Temple–Kato bounds from the top down for a hindered plane rotor

(a) A plane rotor has H = −d²/dθ² + V with V = −(1/5) cos θ + (1/2) cos 2θ, on 2π-periodic functions and in units of its rotational constant. E₀ < E₁ < … are its levels among states odd in θ. Starting from a crude lower bound on E₂, enclose E₁ and then E₀.
(b) As in (a), with V = −(1/2) cos θ + (1/2) cos 2θ.
(c) As in (a), with V = −2 cos θ + (1/2) cos 2θ.

Bounds are rounded outwards (lower ones down, upper ones up), and energy variances are rounded up. Gaps and percentages come from the rounded numbers as printed.

(a) Writing ψ = f(θ) sin θ turns H into −∇² + V on f, where ∇²f = f″ + 2f′ cot θ, with weight sin²θ, and V gains the constant 1. With c = cos θ ∈ [−1, 1] and the constant 1 included, V = c² − c/5 + 1/2.

Without V, level n is n(n + 2). Since
  V − 2/5 = c² − c/5 + 1/10 = (c − 1/10)² + 9/100 ≥ 0
min–max gives E₂ ≥ 8 + 2/5 = 42/5.

Write η for a state's mean energy and σ² for its variance. For χ = c, (H − 4)χ = c³ − c²/5 − c/2. Averaging over the normalized measure, ⟨cⁿ⁺²⟩/⟨cⁿ⟩ = (n + 1)/(n + 4) and odd moments vanish, so ⟨c²⟩ = 1/4, ⟨c⁴⟩ = 1/8 and ⟨c⁶⟩ = 5/64. Then
  ‖χ‖² = ⟨c²⟩ = 1/4
  (χ, (H − 4)χ) = ⟨c⁴ − c³/5 − c²/2⟩ = 1/8 − 1/8 = 0
  ‖(H − 4)χ‖² = ⟨c⁶ − 2c⁵/5 − 24c⁴/25 + c³/5 + c²/4⟩ = 5/64 − 3/25 + 1/16 = 33/1600
so η₁ = 4 and σ₁² = (33/1600)/(1/4) = 33/400. As (H − E₁)(H − 42/5) ≥ 0, E₁ ≥ 4 − (33/400)/(42/5 − 4) = 637/160 > 3.9812.

Now E₁ ≥ 31/8 serves in Temple's inequality for the lowest level. For f = 1, (H − 1/2)f = c² − c/5. With the same moments,
  (f, (H − 1/2)f) = ⟨c² − c/5⟩ = 1/4
  ‖(H − 1/2)f‖² = ⟨c⁴ − 2c³/5 + c²/25⟩ = 1/8 + 1/100 = 27/200
so η = 1/2 + 1/4 = 3/4 and σ² = 27/200 − (1/4)² = 29/400. Thus E₀ ≥ 3/4 − (29/400)/(31/8 − 3/4) = 1817/2500 = 0.7268.

Since E₀ ≤ 3/4, also (H − 3/4)(H − E₁) ≥ 0, and χ gives Kato's E₁ ≤ 4 + (33/400)/(4 − 3/4) = 5233/1300 < 4.0254.

So 0.7268 ≤ E₀ ≤ 0.7500, a gap of 1.9% of the height above the bottom of the well (1.25). Numerically (uncertified) E₀ ≈ 0.73954. On the same scale the lower bound misses it by 1.0%, and the upper by 0.84%. The interval 3.9812 ≤ E₁ ≤ 4.0254, around the numerical 3.99565, is 1.4% of the numerical spacing.

(b) With c = cos θ ∈ [−1, 1] and the constant 1 included, V = c² − c/2 + 1/2.

Without V, level n is n(n + 2). Since
  V − 2/5 = c² − c/2 + 1/10 = (c − 1/4)² + 3/80 ≥ 0
min–max gives E₂ ≥ 8 + 2/5 = 42/5.

For χ = −1/10 + c + c²/6, (H − 4)χ = c⁴/6 + 11c³/12 + 3c²/20 − 9c/20 + 1/60. Averaging over the normalized measure, ⟨cⁿ⁺²⟩/⟨cⁿ⟩ = (n + 1)/(n + 4) and odd moments vanish, so ⟨c²⟩ = 1/4, ⟨c⁴⟩ = 1/8, ⟨c⁶⟩ = 5/64 and ⟨c⁸⟩ = 7/128. Then
  ‖χ‖² = ⟨c⁴/36 + c³/3 + 29c²/30 − c/5 + 1/100⟩ = 1/288 + 29/120 + 1/100 = 1837/7200
  (χ, (H − 4)χ) = ⟨c⁶/36 + 23c⁵/72 + 37c⁴/40 − c³/60 − 104c²/225 + 37c/600 − 1/600⟩ = 5/2304 + 37/320 − 26/225 − 1/600 = 11/19200
  ‖(H − 4)χ‖² = ⟨c⁸/36 + 11c⁷/36 + 641c⁶/720 + c⁵/8 − 2869c⁴/3600 − 47c³/450 + 83c²/400 − 3c/200 + 1/3600⟩ = 7/4608 + 641/9216 − 2869/28800 + 83/1600 + 1/3600 = 1813/76800
so η₁ = 4 + (11/19200)/(1837/7200) = 5347/1336 and σ₁² = (1813/76800)/(1837/7200) − (3/1336)² < 0.0926. As (H − E₁)(H − 42/5) ≥ 0, E₁ ≥ 5347/1336 − 0.0926/(42/5 − 5347/1336) > 3.98118.

Now E₁ ≥ 31/8 serves in Temple's inequality for the lowest level. For f = 1 + 3c/20 − c²/10, (H − 1)f = −c⁴/10 + c³/5 + 7c²/40 − c/8 − 3/10. With the same moments,
  ‖f‖² = ⟨c⁴/100 − 3c³/100 − 71c²/400 + 3c/10 + 1⟩ = 1/800 − 71/1600 + 1 = 1531/1600
  (f, (H − 1)f) = ⟨c⁶/100 − 7c⁵/200 − 7c⁴/80 + 191c³/800 + 149c²/800 − 17c/100 − 3/10⟩ = 1/1280 − 7/640 + 149/3200 − 3/10 = −1687/6400
  ‖(H − 1)f‖² = ⟨c⁸/100 − c⁷/25 + c⁶/200 + 19c⁵/200 + 13c⁴/320 − 131c³/800 − 143c²/1600 + 3c/40 + 9/100⟩ = 7/12800 + 1/2560 + 13/2560 − 143/6400 + 9/100 = 943/12800
so η = 1 + (−1687/6400)/(1531/1600) = 4437/6124 and σ² = (943/12800)/(1531/1600) − (1687/6124)² < 0.00111. Thus E₀ ≥ 4437/6124 − 0.00111/(31/8 − 4437/6124) > 0.72417.

Since E₀ ≤ 4437/6124, also (H − 4437/6124)(H − E₁) ≥ 0, and χ gives Kato's E₁ ≤ 5347/1336 + 0.0926/(5347/1336 − 4437/6124) < 4.03050.

So 0.72417 ≤ E₀ ≤ 0.72453, a gap of 0.028% of the height above the bottom of the well (1.29). Numerically (uncertified) E₀ ≈ 0.724416. On the same scale the lower bound misses it by 0.019%, and the upper by 0.0088%. The interval 3.98118 ≤ E₁ ≤ 4.03050, around the numerical 4.000103, is 1.5% of the numerical spacing.

(c) With c = cos θ ∈ [−1, 1] and the constant 1 included, V = c² − 2c + 1/2.

Without V, level n is n(n + 2). Since
  V + 1/2 = c² − 2c + 1 = (1 − c)² ≥ 0
min–max gives E₂ ≥ 8 − 1/2 = 15/2.

For χ = −1/4 + c + 5c²/12, (H − 4)χ = 5c⁴/12 + c³/6 − 3c²/8 + 1/24. Averaging over the normalized measure, ⟨cⁿ⁺²⟩/⟨cⁿ⟩ = (n + 1)/(n + 4) and odd moments vanish, so ⟨c²⟩ = 1/4, ⟨c⁴⟩ = 1/8, ⟨c⁶⟩ = 5/64 and ⟨c⁸⟩ = 7/128. Then
  ‖χ‖² = ⟨25c⁴/144 + 5c³/6 + 19c²/24 − c/2 + 1/16⟩ = 25/1152 + 19/96 + 1/16 = 325/1152
  (χ, (H − 4)χ) = ⟨25c⁶/144 + 35c⁵/72 − 3c⁴/32 − 5c³/12 + c²/9 + c/24 − 1/96⟩ = 125/9216 − 3/256 + 1/36 − 1/96 = 59/3072
  ‖(H − 4)χ‖² = ⟨25c⁸/144 + 5c⁷/36 − 41c⁶/144 − c⁵/8 + 101c⁴/576 + c³/72 − c²/32 + 1/576⟩ = 175/18432 − 205/9216 + 101/4608 − 1/128 + 1/576 = 19/6144
so η₁ = 4 + (59/3072)/(325/1152) = 10577/2600 and σ₁² = (19/6144)/(325/1152) − (177/2600)² < 0.00633. As (H − E₁)(H − 15/2) ≥ 0, E₁ ≥ 10577/2600 − 0.00633/(15/2 − 10577/2600) > 4.06623.

Now E₁ ≥ 4 serves in Temple's inequality for the lowest level. For f = 1 + 7c/12, Hf = 7c³/12 − c²/6 + c/24 + 1/2. With the same moments,
  ‖f‖² = ⟨49c²/144 + 7c/6 + 1⟩ = 49/576 + 1 = 625/576
  (f, Hf) = ⟨49c⁴/144 + 35c³/72 − 41c²/288 + c/3 + 1/2⟩ = 49/1152 − 41/1152 + 1/2 = 73/144
  ‖Hf‖² = ⟨49c⁶/144 − 7c⁵/36 + 11c⁴/144 + 41c³/72 − 95c²/576 + c/24 + 1/4⟩ = 245/9216 + 11/1152 − 95/2304 + 1/4 = 2257/9216
so η = (73/144)/(625/576) = 292/625 and σ² = (2257/9216)/(625/576) − (292/625)² < 0.00743. Thus E₀ ≥ 292/625 − 0.00743/(4 − 292/625) > 0.46509.

Since E₀ ≤ 292/625, also (H − 292/625)(H − E₁) ≥ 0, and χ gives Kato's E₁ ≤ 10577/2600 + 0.00633/(10577/2600 − 292/625) < 4.06984.

So 0.46509 ≤ E₀ ≤ 0.46720, a gap of 0.11% of the height above the bottom of the well (1.97). Numerically (uncertified) E₀ ≈ 0.466565. On the same scale the lower bound misses it by 0.075%, and the upper by 0.032%. The interval 4.06623 ≤ E₁ ≤ 4.06984, around the numerical 4.067617, is 0.10% of the numerical spacing.